Stability against breakup of charges (+2, +1, −1, −1) of masses (10, 3, 1, 1) in a plane

Four point charges move in a continuous plane, with H = Σ pᵢ²/2mᵢ + Σᵢ<ⱼ qᵢqⱼ/rᵢⱼ and ħ = 1. Particles 1 to 4 have charges +2, +1, −1, −1 and masses 10, 3, 1, 1. E is the bottom of the spectrum, at zero total momentum, with identical particles symmetric in space. Labels such as 13 name groups of particles. Is there a bound state, and by how much?

All bounds are rounded outwards (lower ones down, upper ones up), with T and the required −V rounded up. Percentages come from the printed numbers and, except the first trial function's, are rounded down.

By the HVZ theorem the continuum starts at the lowest breakup into two fragments. A trial energy proves binding only against lower bounds on those. A fragment with no attraction counts as 0, and a pair with attraction −g/r and ν = 1/mᵢ + 1/mⱼ has −2g²/ν. Triples are bounded below by a verified local energy (Barta) or by their pairs. Upper bounds come from Gaussians or from their own breakups. Rounded outwards:
13, 14: g = 2, ν = 1.1, energy [−7.2728, −7.2727]
23, 24: g = 1, ν = 4/3, energy −1.5
123, 124: [−7.2921, −7.2727], not shown to be below its pair 13
134: [−10.8188, −10.7860], at least 48% below its pair 13
234: [−1.6876, −1.6706], at least 11% below its pair 23

The breakups, up to symmetry, are:
fragments | their charges | energy
134 + 2 | 0, +1 | [−10.8188, −10.7860]
13 + 24 | +1, 0 | [−8.7728, −8.7727]
123 + 4 | +2, −1 | [−7.2921, −7.2727]
234 + 1 | −1, +2 | [−1.6876, −1.6706]
12 + 34 | +3, −2 | 0
The lowest is 134 + 2.

A first trial function is exp(−Σ aᵢⱼrᵢⱼ²), with a₁₃ = a₁₄ = 3.5, a₂₃ = a₂₄ = 0.0060 and the rest zero. Its kinetic energy is Σaν ≈ (2 × 3.5 × 1.1 + 2 × 0.0060 × 4/3) ≈ 7.72. Each ⟨1/r⟩ is √(2π/Ω), where Ω is the pair's resistance in a network of conductances aᵢⱼ: Ω₁₂ = 83.48, Ω₁₃ = Ω₁₄ = 0.2855, Ω₂₃ = Ω₂₄ = 83.48, Ω₃₄ = 0.5705. The potential energy is 2 × 0.2743 − 4 × 4.691 − 2 × 0.2743 + 3.319 ≈ −15.45. The total, about −7.73, is 29% short of −10.8188.

Sums of such Gaussians, symmetrized and with every aᵢⱼ locally optimized as a random search adds terms, under a growing cap on their widths, give in ball arithmetic the upper bounds U. Margins are relative, and rounded down.
Gaussians | U | margin below −10.8188 | below −10.7860 (no proof) | seconds
1 | −8.93 | −17.5% | −17.3% | 0.08
3 | −10.55 | −2.49% | −2.19% | 0.3
8 | −10.75 | −0.636% | −0.334% | 0.8
20 | −10.8783 | 0.549% | 0.855% | 1.8
60 | −10.9043 | 0.790% | 1.09% | 3.7
200 | −10.9068 | 0.813% | 1.11% | 13

U first passes −10.8188 with 20 Gaussians. The system is bound, by at least 0.0880. A separate splitting of H into triples gives E ≥ −11.563, so the binding energy is at most 0.777.

In the last trial state (⟨1/r⟩ is rounded so as to raise the energy, and ⟨r⟩ is uncertified):
pairs | qᵢqⱼ | ⟨1/r⟩ | ⟨r⟩ | ⟨r⟩ of the pair alone
12 | +2 | 1.2463 | 1.19 | –
13, 14 | −2 | 6.0828 | 0.352 | 0.275
23, 24 | −1 | 1.5569 | 1.18 | 0.667
34 | +1 | 3.1390 | 0.534 | –
Its potential energy is thus V ≤ −21.813, and its kinetic energy is found to be T ≤ 9.9406/m₁ + 0.60082/m₂ + 4.8563/m₃ + 4.8563/m₄. For other masses the same state, best dilated, gives E ≤ −V²/(4T). That proves binding if it's below each breakup whose fragments don't have opposite charges, since a 1/r tail binds any that do. For a fragment of three or more, lighter particles keep the lower bound, and ones f times as heavy at worst multiply it by f. For example:
change | T | E ≤ | those breakups ≥ | verdict
m₁ × 0.8 | 11.156 | −10.662 | −10.819 (134 + 2) | undecided
m₁ × 1.25 | 10.709 | −11.107 | −13.524 (134 + 2) | undecided
m₂ × 0.8 | 10.958 | −10.855 | −10.819 (134 + 2) | bound
m₃ × 0.8 | 12.122 | −9.812 | −10.819 (134 + 2) | undecided
m₃ × 1.25 | 9.9357 | −11.972 | −13.524 (134 + 2) | undecided
m₃ and m₄ × 1.25 | 8.9645 | −13.269 | −13.524 (134 + 2) | undecided
At the original masses it's enough that −V ≥ 21.726 > √(4 × 10.907 × 10.8188). The repulsions add up to at most 5.632 and can only raise thresholds, so they could all be 1.5% stronger.